Lower bounds from smaller clusters, for a biexciton with hole masses 5 and 1.5 and electron masses 1.5 and 1

Four point charges move in continuous three-dimensional space, with H = Σ pᵢ²/2mᵢ + Σᵢ<ⱼ qᵢqⱼ/rᵢⱼ and ħ = 1. Particles 1 to 4 have charges +1, +1, −1, −1 and masses 5, 1.5, 1.5, 1. E is the bottom of the spectrum, at zero total momentum. Labels such as 13 name groups of particles. Bound E by splitting H.

Bounds are rounded outwards (lower ones down, upper ones up), with the hydrogen molecules' inverse masses and each ν in the sums over pairs rounded down. Gaps, and percentages of them, come from the printed numbers.

If H is split into pieces, E is at least the sum of their ground energies. An attraction −g/r with kinetic energy νk²/2, where the momentum k is conjugate to the separation, has the ground energy −g²/(2ν). An isolated pair has ν = 1/mᵢ + 1/mⱼ:
attracting pairs | g | ν | energy alone
13 | 1 | 13/15 | −15/26
14 | 1 | 1.2 | −5/12
23 | 1 | 4/3 | −0.375
24 | 1 | 5/3 | −0.3

Drop the repulsions (12, 34) and divide each particle's kinetic energy equally among its attractions. Rounded down, the pairs get ν₁₃ = 13/30; ν₁₄ = 0.6; ν₂₃ = 2/3; ν₂₄ = 5/6, so E ≥ −½[1/(13/30) + 1/0.6 + 1/(2/3) + 1/(5/6)] ≥ −3.3372. Better, particle 1 gives 0.63 to 13 and 0.37 to 14; 2 gives 0.71 to 23 and 0.29 to 24; 3 gives 0.76 to 13 and 0.24 to 23; 4 gives 0.56 to 14 and 0.44 to 24. Then ν₁₃ = 0.6326; ν₁₄ = 0.634; ν₂₃ = ν₂₄ = 19/30, and E ≥ −½[1/0.6326 + 1/0.634 + 2 × 1/(19/30)] ≥ −3.1580.

At zero total momentum p₁ can be eliminated, and any combination Σcₙpₙ with cⱼ − cᵢ = 1 (and c₁ = 0) is conjugate to the separation of i and j. A semidefinite program picks
k₁₃ = 0.43p₂ + p₃ + 0.23p₄, ν₁₃ = 0.717
k₁₄ = 0.33p₂ + 0.16p₃ + p₄, ν₁₄ = 0.875
k₂₃ = −0.65p₂ + 0.35p₃ − 0.16p₄, ν₂₃ = 0.91
k₂₄ = −0.5p₂ − 0.1p₃ + 0.5p₄, ν₂₄ = 1.013
To three decimals, Σνk² is 0.866p₂² + 0.861p₃² + 1.189p₄² + 0.396p₂·p₃ + 0.402p₂·p₄ + 0.407p₃·p₄, and twice the kinetic energy is 0.867p₂² + 0.867p₃² + 1.2p₄² + 0.4p₂·p₃ + 0.4p₂·p₄ + 0.4p₃·p₄. Unrounded, the latter minus the former is positive semidefinite. So E ≥ −½[1/0.717 + 1/0.875 + 1/0.91 + 1/1.013] ≥ −2.3119.

A triple can also keep part of a repulsion. Each takes a positive part of the kinetic form, which fixes its three ν (rounded here, with their shares of the isolated values; the rest of each is spent in triples that lack that pair). Its energy is at least inf (hφ)/φ for its Hamiltonian h and any φ > 0 (Barta). Here log φ is a polynomial of 255 terms in compactified distances, and Bernstein expansions verify the infimum. With optimized shares:
134: potential −0.52/r₁₃ − 0.62/r₁₄ + 0.61/r₃₄, with ν₁₃ = 0.4172 (48%), ν₁₄ = 0.5758 (48%), ν₃₄ = 0.3450 (21%). Its pair 14 alone would have −0.3338, and the triple is above −0.33703.
234: potential −0.32/r₂₃ − 0.46/r₂₄ + 0.39/r₃₄, with ν₂₃ = 0.4331 (32%), ν₂₄ = 0.6799 (41%), ν₃₄ = 0.0489 (2.9%). Its pair 24 alone would have −0.1556, and the triple is above −0.15648.
123: potential −0.48/r₁₃ − 0.68/r₂₃ + 0.62/r₁₂, with ν₁₃ = 0.4421 (51%), ν₂₃ = 0.7848 (59%), ν₁₂ = 0.1117 (13%). Its pair 23 alone would have −0.2946, and the triple is above −0.29696.
124: potential −0.38/r₁₄ − 0.54/r₂₄ + 0.38/r₁₂, with ν₁₄ = 0.5603 (47%), ν₂₄ = 0.8312 (50%), ν₁₂ = 0.0626 (7.2%). Its pair 24 alone would have −0.1754, and the triple is above −0.19852.
So E ≥ −0.33703 − 0.15648 − 0.29696 − 0.19852 ≥ −0.9890.

Alternatively, keep all six forces. At each distance R of its nuclei, a hydrogen molecule's electrons lie above the clamped curve W(R), which includes 1/R and is bounded below separately. Let −ε(s) be the resulting lower bound on the nuclear motion sk²/2 + W, so that ε(0) = 1.1746. Let 3 and 4 play the molecule's electrons, with an inverse mass of at least a = 0.6666, and keep only the relative motion of 1 and 2, whose inverse masses, rounded down, add up to ν = 0.8666. Scaling gives s = ν/a ≥ 1.3, and E ≥ −ε/a = −1.0118/0.6666 ≥ −1.5179. Better, give a share θ of the whole potential to this molecule, with a = 0.6666, and the rest to a second, of opposite charges, in which 1 and 2 play the electrons, with inverse mass b = 0.2. What is left lets the nuclei vibrate with s = (0.8666 − 2b)/a ≥ 0.69 and (1.6666 − 2a)/b ≥ 1.6. So E ≥ −1.0118θ²/a − 1.0118(1 − θ)²/b, whose maximum, near θ = 0.769, is at least −1.1676. The value ε = 1.0118 isn't set by the well, but is all that is proved about W beyond R = 170.

From above, 200 correlated Gaussians give E ≤ −0.8820, in ball arithmetic. Relative to that energy:
pieces | E ≥ | gap | seconds
pairs, equal shares | −3.3372 | 278% | –
pairs, tuned shares | −3.1580 | 258% | –
pairs, mixed momenta | −2.3119 | 162% | 0.03
triples | −0.9890 | 12% | 100
one hydrogen molecule | −1.5179 | 72% | –
two hydrogen molecules | −1.1676 | 32% | –
Thus −0.9890 ≤ E ≤ −0.8820, from the row for triples. Triples close 93% of the gap that pairs leave.

The rest is uncertified. The triples' own trial energies add up to −0.9827, so up to about 5.9% of their gap comes from bounding them, and the rest from the splitting. With the repulsions dropped, the best triples would give about −2.22. In the Gaussian state the repulsion is 0.297 (12) and 0.291 (34), or 41% of the pairs' gap of 1.4299. Each triple's mean in that state exceeds its bound. The last column is the loss, relative to |E|, of the best splitting without that triple and its copies.
triple | mean | excess, over all copies | loss without it
134 | −0.30557 | 0.03146 | 22%
234 | −0.13150 | 0.02498 | 13%
123 | −0.27095 | 0.02601 | 28%
124 | −0.17399 | 0.02453 | 17%

The relaxations' optimal ⟨1/r⟩, beside the Gaussian state's:
pairs | coupling | pairs' optimum | triples' optimum | Gaussians
12 | +1 | dropped | 0.36 | 0.297
13 | −1 | 1.39 | 0.90 | 1.06
14 | −1 | 1.14 | 0.62 | 0.374
23 | −1 | 1.10 | 0.56 | 0.353
24 | −1 | 0.987 | 0.54 | 0.569
34 | +1 | dropped | 0.30 | 0.291